Raising a 2-RDM bound without knowing the answer: the valence electrons of GeC at 2.65 Å

GeC, with its nuclei 2.65 Å apart along z. We keep 8 electrons in 8 localized ROHF/def2-TZVP orbitals of the triplet, and freeze the other 30. Filled in the mean field: 1 = s(C), 2 = s(Ge), 3 = px(Ge). Half filled: 4 = pz(C), 5 = py(C). Empty: 6 = py(Ge), 7 = px(C), 8 = σ*(Ge–C).

H = Σ h_pq E_pq + ½ Σ (pq|rs)(E_pq E_rs − δ_qr E_ps), where E_pq = a_p†a_q + b_p†b_q, and a and b annihilate up and down electrons. Our bounds are for this finite model, defined by these rounded integrals, with h_pq = h_qp, (pq|rs) = (qp|rs) = (rs|pq) and all others zero. Repulsion integrals under 8 were replaced by their mean field. All energies are in millihartree.
h11 = −3084, h22 = −2372, h33 = −2014, h44 = −2699, h55 = −2693, h66 = −1980, h77 = −2649, h88 = −2127, h12 = −44, h14 = 101, h18 = 147, h24 = 138, h28 = −170, h37 = −222, h48 = −155, h56 = 69
(11|11) = 566, (11|22) = 200, (11|33) = 223, (11|44) = 522, (11|55) = 546, (11|66) = 196, (11|77) = 530, (11|88) = 272, (22|22) = 410, (22|33) = 331, (22|44) = 213, (22|55) = 191, (22|66) = 364, (22|77) = 208, (22|88) = 354, (33|33) = 307, (33|44) = 224, (33|55) = 212, (33|66) = 295, (33|77) = 231, (33|88) = 296, (44|44) = 524, (44|55) = 490, (44|66) = 204, (44|77) = 477, (44|88) = 276, (55|55) = 569, (55|66) = 190, (55|77) = 497, (55|88) = 255, (66|66) = 360, (66|77) = 200, (66|88) = 312, (77|77) = 538, (77|88) = 264, (88|88) = 351
(13|13) = 11, (14|14) = 108, (15|15) = 112, (17|17) = 104, (18|18) = 25, (23|23) = 66, (24|24) = 15, (26|26) = 79, (27|27) = 9, (28|28) = 69, (36|36) = 18, (37|37) = 45, (38|38) = 18, (45|45) = 28, (47|47) = 26, (48|48) = 50, (57|57) = 27, (68|68) = 20, (78|78) = 9
(11|18) = −63, (11|24) = −44, (11|28) = 36, (11|37) = 99, (11|48) = 104, (11|56) = −40, (22|14) = −38, (22|18) = 12, (22|24) = 20, (22|37) = −51, (22|48) = −48, (22|56) = 15, (33|14) = −30, (33|28) = 17, (33|37) = −32, (33|48) = −23, (44|14) = 22, (44|18) = −43, (44|24) = −41, (44|28) = 33, (44|37) = 80, (44|48) = 97, (44|56) = −33, (55|14) = 14, (55|18) = −58, (55|24) = −40, (55|28) = 33, (55|37) = 91, (55|48) = 96, (55|56) = −44, (66|14) = −32, (66|18) = 9, (66|24) = 15, (66|28) = 11, (66|37) = −39, (66|48) = −36, (66|56) = 15, (77|14) = 13, (77|18) = −55, (77|24) = −35, (77|28) = 29, (77|37) = 96, (77|48) = 89, (77|56) = −35, (88|14) = −45, (88|28) = 15, (88|37) = −17, (88|48) = −21
(12|14) = −12, (12|28) = 11, (13|17) = 32, (14|18) = 27, (14|28) = −12, (14|37) = 10, (14|48) = 11, (14|56) = −8, (15|16) = −12, (15|26) = 10, (15|45) = 9, (15|58) = −16, (15|68) = 8, (17|23) = 8, (17|47) = 10, (17|78) = −18, (18|37) = −19, (18|48) = −24, (23|27) = −24, (23|38) = 8, (24|28) = −24, (24|37) = −16, (24|48) = −15, (26|46) = 8, (28|37) = 8, (35|57) = 8, (37|48) = 37, (37|56) = −13, (48|56) = −15

We want a good lower bound on the energy E of the lowest triplet, and will compare with a trial state only at the end. The variational 2-RDM (two-electron reduced density matrix) lower bound, or bootstrap, is a semidefinite program. Its unknowns are the one- and two-body moments (expectation values), and it minimizes ⟨H⟩ under conditions that the true state meets. The moments that it finds, the minimizer, need not be those of any state. They can be taken real, and averaged over spin rotations and the changes of orbitals' signs that leave H unchanged. For an open shell, averaging over rotations makes the program smaller but the bound weaker. We start with the sum rules ⟨N⟩ = 8, ⟨E_pq N⟩ = 8⟨E_pq⟩ and ⟨S²⟩ = 2, and with ⟨O†O⟩ ≥ 0 for every O that removes two electrons (the P condition), adds two (Q) or moves one (G). At each step we try further conditions, going on to larger ones, up to a limit, if none gains much. We shortlist them by their results, and from that list keep the cheapest that gains at least three quarters as much as the best.

For orbital 1, say, α1 = a1†a1, β1 = b1†b1, α1′ = 1 − α1, n1 = E11, m1 = 2 − n1, q1 = n1 − 1, S1 is its spin, and z1, s1 and d1 project on zero, single and double occupation. Numbers are computed in floating point unless they are called proved. Proved bounds are rounded outwards. Unproved energies and gains can be off by 1 in their last digit, as we round them so that they add up. Working uses the printed numbers, an expectation value given without working uses the unrounded moments, and a 0 may be a small number rounded.

Step 1. P, Q and G give −12315.706. We show a few of the moments, rounded, in units of 10⁻⁴.
moment | meaning | minimizer
n6 | electrons in py(Ge) | 5969
n7 | electrons in px(C) | 5259
n8 | electrons in σ*(Ge–C) | 2857
n6n7 | electrons in py(Ge) times electrons in px(C) | 4199
n7n8 | electrons in px(C) times electrons in σ*(Ge–C) | 2545
q5n6 | excess electrons in py(C) times electrons in py(Ge) | −2530
S5·S6 | spin correlation of py(C) and py(Ge) | −2517
S3·S7 | spin correlation of px(Ge) and px(C) | −2029
S4·S5 | spin correlation of pz(C) and py(C) | 1825
E73E65 | electrons from px(Ge) to px(C) and from py(C) to py(Ge) | 5484
E73 | an electron from px(Ge) to px(C) | 4116
E73E84 | electrons from px(Ge) to px(C) and from pz(C) to σ*(Ge–C) | −3916

Erdahl's T1 condition is ⟨O†O + OO†⟩ ≥ 0 for any sum O of products of three annihilators. The three-body terms cancel. T2 is like T1, but for products of a creator followed by two annihilators. The negative eigenvalues of the whole T1 matrix, over spin orbitals, add up to −32207 in those units, with most weight on products of the orbitals 148 (4%), 158 (4%), 178 (4%) and 137 (3%). Those of T2 add up to −102081, led by 1†18 (2%), 1†15 (1%), 1†17 (1%) and 1†28 (1%).

To find the numbered tests, we scan thousands of simple inequalities at the minimizer, and pick a few that it breaks, favouring short ones with a large estimated gain.

(1) X = q3 + n7, the electrons in px(Ge) and px(C) less 1, takes integer values, so X² ≥ X.
⟨X⟩ = ⟨q3 + n7⟩ = −261 + 5259 = 4998
⟨X²⟩ = ⟨1 + n7 − s3 + 2 d7 + 2 q3n7⟩ = 10000 + 5259 − 7384 + 2(238) + 2(−2511) = 3329
⟨½X(X − 1)⟩ = ½(3329) − ½(4998) = −834.5, which is impossible.

(2) The spin of py(C) can couple to s(C) only while that holds one electron, and S1·S5 is −¾ in a singlet and ¼ in a triplet. So S1·S5 ≤ ¼ s1.
⟨¼ s1 − S1·S5⟩ = ¼(254) − 190 = −126.5, which is impossible.

(3) W = S1·S8 − S1·S7 vanishes unless s(C) has an unpaired electron. If only orbital 8 has one too, W ≥ −¾, and if only 7 has, W ≥ −¼. If both have, W is 0 in the quartet and ±½√3 in the doublets. So, rounding down, W ≥ −⅞ s1.
⟨⅞ s1 + S1·S8 − S1·S7⟩ = ⅞(254) + (−291) − 187 ≈ −256, which is impossible.

T2′ extends T2 by letting each of its two squares add its own single annihilators, on any of the same orbitals, to O. Braces limit O to some orbitals. Three sets in braces give the orbitals for each of O's three factors. Doublet or quartet limits O to that spin. We can ask that a few orbitals have a positive reduced density matrix, with only the electron numbers and spins that the other orbitals can complete. Its higher moments are new unknowns, shared with any other condition on those orbitals.
A condition's cost is its number of Lagrange multipliers: one for an equation or inequality, and r(r + 1)/2 for each spin block with r rows, which makes 6304 for P, Q and G. Its least eigenvalue is that of its matrix at the current minimizer, in the moments' units, with a row for each distinct product of operators. Its gain is the rise in the bound when we add it and solve again. A density matrix has a row for each allowed state. Higher moments are chosen to make the least eigenvalue as large as possible, even where kept conditions share them.
To search for good orbitals for a type of condition, we estimate the gains of many choices, solve with up to three of the most promising, and list the best. Other candidates may just take the orbitals of a numbered test. In all we solve with 15 conditions, and list 10.
condition | cost | least eigenvalue | gain
(1) alone | 1 | – | 0.710
(2) alone | 1 | – | 0.820
density matrix of {3,7} | 15 | −153 | 0.715
density matrix of {1,5} | 15 | −63 | 0.820
density matrix of {1,7,8} | 105 | −20 | 3.829
T2′ on {1,8}†{1}{5,6,8} | 231 | −284 | 4.429
T2 on {1,4,6}†{1}{1,4,7,8} | 276 | −259 | 3.511
doublet T2 on {1,8}†{5,6}{1,2,8} | 300 | −314 | 4.535
T1 on {1,4,5,6,8} | 875 | −611 | 6.240
density matrix of {1,2,4,8} | 943 | −9.2 | 13.103
We keep the density matrix of {1,2,4,8}, and the bound rises to −12302.603.

Step 2. The unit is now 10⁻³. From here on we mostly pick moments that have changed a lot, or that a test below depends on.
moment | meaning | last minimizer | minimizer
m1 | holes in s(C) | 141 | 126
m2 | holes in s(Ge) | 94 | 78
q4 | excess electrons in pz(C) | −10 | −53
S4·S8 | spin correlation of pz(C) and σ*(Ge–C) | −92 | −50
S5·S7 | spin correlation of py(C) and px(C) | 101 | 104

The negative eigenvalues of T1 add up to −2017, led by 337 (5%), 456 (4%), 158 (4%) and 157 (3%). Those of T2 add up to −6715, led by 7†56 (2%), 7†37 (1%), 1†17 (1%) and 1†15 (1%).

(4) This tests the spins and occupations of s(C), py(C) and px(C) with the T1 operators u = a1a5b7 and v = a1b5a7, writing (u,v) for ⟨u†v + vu†⟩.
(u,u) = ⟨α1α5β7 + α1′α5′β7′⟩ = ⟨¼ m1 + ¼ n7 − ¼ m1q5 − ¼ m1n7 + ¼ q5n7 + ⅓ S1·S5 − ⅓ S1·S7 − ⅓ S5·S7⟩ = ¼(126) + ¼(543) − ¼(42) − ¼(164) + ¼(−123) + ⅓(17) − ⅓(16) − ⅓(104) ≈ 51
(v,v) = ⟨α1β5α7 + α1′β5′α7′⟩ = ⟨¼ m1 + ¼ n7 − ¼ m1q5 − ¼ m1n7 + ¼ q5n7 − ⅓ S1·S5 + ⅓ S1·S7 − ⅓ S5·S7⟩ = ¼(126) + ¼(543) − ¼(42) − ¼(164) + ¼(−123) − ⅓(17) + ⅓(16) − ⅓(104) = 50
(u,v) = ⟨−a5†b7†b5a7⟩ = ⟨⅔ S5·S7⟩ = ⅔(104) ≈ 69
For O = u − v, (O,O) = 51 + 50 − 2(69) = −37, which is impossible.

(5) The spin of px(C) can couple to s(C) only while that holds one electron. So S1·S7 ≤ ¼ s1.
⟨¼ s1 − S1·S7⟩ = ¼(37) − 16 = −6.75, which is impossible.

(6) X = q3 + n7 − m2, the electrons in s(Ge), px(Ge) and px(C) less 3, takes integer values, so X² ≥ X.
⟨X⟩ = ⟨q3 + n7 − m2⟩ = −14 + 543 − 78 = 451
⟨X²⟩ = ⟨1 + m2 + n7 + 2 z2 − s3 + 2 d7 − 2 m2q3 − 2 m2n7 + 2 q3n7⟩ = 1000 + 78 + 543 + 2(34) − 724 + 2(22) − 2(14) − 2(78) + 2(−255) = 315
⟨½X(X − 1)⟩ = ½(315) − ½(451) = −68, which is impossible.

We solve with 24 conditions, and list 12. From a long list like this one we also drop some at random, but never the best of all.
condition | cost | least eigenvalue | gain
(5) alone | 1 | – | 0.253
(4) with any coefficients | 3 | −19 | 0.494
T1 on {1,5,7} | 37 | −19 | 0.494
(5) for every choice of orbitals | 56 | – | 1.087
density matrix of {2,3,7} | 105 | −4.0 | 1.170
density matrix of {1,3,7} | 105 | −3.9 | 1.999
T1 on {1,3,5,6,7} | 875 | −64 | 3.395
density matrix of {1,3,7,8} | 943 | −1.1 | 5.455
T1 on {1,4,5,6,7,8} | 2695 | −59 | 4.734
T2′ on {1,5,6,8} | 2928 | −23 | 2.389
T1 on {1,3,4,5,6,7,8} | 6958 | −88 | 9.721
quartet T2 on {1,4,5,6,7,8}†{1,4,5,6,7,8}{3,4,5,6,7,8} | 8001 | −25 | 3.884
We keep T1 on {1,3,4,5,6,7,8}, and the bound rises to −12292.882.

Step 3.
moment | meaning | last minimizer | minimizer
z2 | s(Ge) empty | 34 | 35
S2·S3 | spin correlation of s(Ge) and px(Ge) | 10 | 12
S3·S4 | spin correlation of px(Ge) and pz(C) | −124 | −56
S5·S8 | spin correlation of py(C) and σ*(Ge–C) | −49 | −13
E84 | an electron from pz(C) to σ*(Ge–C) | −313 | −329

The negative eigenvalues of T1 add up to −570, led by 268 (8%), 238 (7%), 237 (6%) and 256 (5%). Those of T2 add up to −2842, led by 2†23 (2%), 2†26 (2%), 8†48 (2%) and 8†38 (2%).

(7) The spin of px(Ge) can couple to s(Ge) only while that holds one electron. So S2·S3 ≤ ¼ s2.
⟨¼ s2 − S2·S3⟩ = ¼(11) − 12 = −9.25, which is impossible.

We solve with 11 conditions, and list 8.
condition | cost | least eigenvalue | gain
density matrix of {2,3} | 15 | −4.5 | 0.383
(7) for every choice of orbitals | 56 | – | 1.163
density matrix of {1,3,7,8} | 943 | −0.34 | 2.797
density matrix of {1,2,3,7} | 943 | −0.40 | 2.303
T1 on {2,3,4,5,6,7,8} | 6958 | −27 | 2.877
T2′ on {2,4,5,6,8}†{2,3,6,7}{2,3,5,6,7} | 10320 | −47 | 2.231
all of T1 | 15792 | −28 | 4.586
quartet T2 | 25200 | −21 | 5.160
We keep all of T1, and the bound rises to −12288.296.

Step 4.
moment | meaning | last minimizer | minimizer
m2 | holes in s(Ge) | 80 | 60
S2·S7 | spin correlation of s(Ge) and px(C) | −5 | −6
S3·S7 | spin correlation of px(Ge) and px(C) | −203 | −185
S6·S8 | spin correlation of py(Ge) and σ*(Ge–C) | 23 | 10
E84 | an electron from pz(C) to σ*(Ge–C) | −329 | −328

The negative eigenvalues of T2 add up to −1583, led by 7†47 (2%), 1†18 (2%), 1†15 (2%) and 6†56 (2%).

(8) W = S2·S7 − 3 S2·S3 vanishes unless s(Ge) has an unpaired electron. If only orbital 7 has one too, W ≥ −¾, and if only 3 has, W ≥ −¾. If both have, W is −½ in the quartet and ½ ± ½√13 in the doublets. So, rounding down, W ≥ −(11/8) s2.
⟨(11/8) s2 + S2·S7 − 3 S2·S3⟩ = (11/8)(8) + (−6) − 3(6) = −13, which is impossible.

We solve with 6 conditions, and list 5.
condition | cost | least eigenvalue | gain
(8) alone | 1 | – | 0.067
(8) for every choice of orbitals | 336 | – | 0.294
density matrix of {3,5,6,7} | 943 | −0.99 | 2.407
T2′ on {3,4,5,6,7,8}†{3,5,7}{4,5,6,7} | 10263 | −53 | 1.588
T2 on {1,3,5,6,7,8}†{1,4,5,6,8}{3,4,5,6,7} | 36936 | −41 | 4.097
We keep T2 on {1,3,5,6,7,8}†{1,4,5,6,8}{3,4,5,6,7}, and the bound rises to −12284.199.

Step 5. The unit is now 10⁻⁴.
moment | meaning | last minimizer | minimizer
d6 | py(Ge) doubly occupied | 134 | 135
q5n6 | excess electrons in py(C) times electrons in py(Ge) | −1770 | −2058
S3·S5 | spin correlation of px(Ge) and py(C) | −646 | −451
S5·S6 | spin correlation of py(C) and py(Ge) | −2786 | −2444
E34E87 | electrons from pz(C) to px(Ge) and from px(C) to σ*(Ge–C) | −621 | −180

The whole T1 matrix has hardly any negative part. The negative eigenvalues of T2 add up to −8507, led by 8†48 (4%), 8†38 (4%), 2†27 (3%) and 2†23 (3%).

(9) X = q5 + n6, the electrons in py(C) and py(Ge) less 1, takes integer values, so X² ≥ X.
⟨X⟩ = ⟨q5 + n6⟩ = −1279 + 5727 = 4448
⟨X²⟩ = ⟨1 + n6 − s5 + 2 d6 + 2 q5n6⟩ = 10000 + 5727 − 7971 + 2(135) + 2(−2058) = 3910
⟨½X(X − 1)⟩ = ½(3910) − ½(4448) = −269, which is impossible.

We solve with 7 conditions, and list 5.
condition | cost | least eigenvalue | gain
(9) for every choice of orbitals | 28 | – | 0.167
density matrix of {1,2,5,6} | 943 | −4.2 | 1.381
density matrix of {3,5,6,7} | 943 | −4.2 | 1.930
T1 on {1,2,3,4,5,6,7} | 6958 | 5.1 | 0.000
T2 on {1,2,3,4,5,8}†{1,3,6,7,8}{2,3,4,6,7,8} | 42240 | −218 | 2.730
We keep T2 on {1,2,3,4,5,8}†{1,3,6,7,8}{2,3,4,6,7,8}, and the bound rises to −12281.469.

We stop here, as the conditions' gains have become small next to their total so far.

How much is still missing? The bound has risen by 34.237, while the sum of T2's negative eigenvalues, in units of 10⁻³, has gone from −10208 to −516. But that sum can't see what T2 itself misses, so a small one doesn't mean a small gap. To know, we need an upper bound.
A configuration lists the number of electrons in each orbital. The upper bound comes from a trial state, here the lowest triplet eigenvector, at −12247.654. Its main configurations, with their weights rounded down, are 22211000 29.6%, 22111010 24.4%, 22101011 13.6%, 22110110 13.1%, 22210100 4.0%, 22201001 3.7%. So the gap was 68.052 and is now 33.815, with 50% of it closed.

These five additions cost 102869. Leaving out each addition in turn would lose 1.336, 0.000, 2.084, 3.060 and 2.730. So T1 on {1,3,4,5,6,7,8} could now be dropped. For comparison, P, Q and G would leave 46.873 with all of T1 at a cost of 15792, or 19.147 with all of T2′ at a cost of 164856.

For the member of the multiplet with Sz = S, which S₊ annihilates, instead of the average over rotations, P, Q and G alone would cost 18200 and leave an energy gap of 44.877.

For the conditions that we kept, the Lagrange multipliers write H as a constant plus terms with nonnegative expectation values (a sum-of-squares certificate, too long to print). Rounding them and the trial state, checking in exact arithmetic and rounding the result outwards proves −12281.470 ≤ E ≤ −12247.653.
Evaluating the certificate in the trial state shows where the remaining gap is, rounded so as to add up: 0.870 in P, 1.552 in Q, 9.592 in G, 1.423 in the density matrix of {1,2,4,8}, 9.611 in all of T1, 5.315 in T2 on {1,3,5,6,7,8}†{1,4,5,6,8}{3,4,5,6,7} and 5.452 in T2 on {1,2,3,4,5,8}†{1,3,6,7,8}{2,3,4,6,7,8}. The other condition has under 0.001.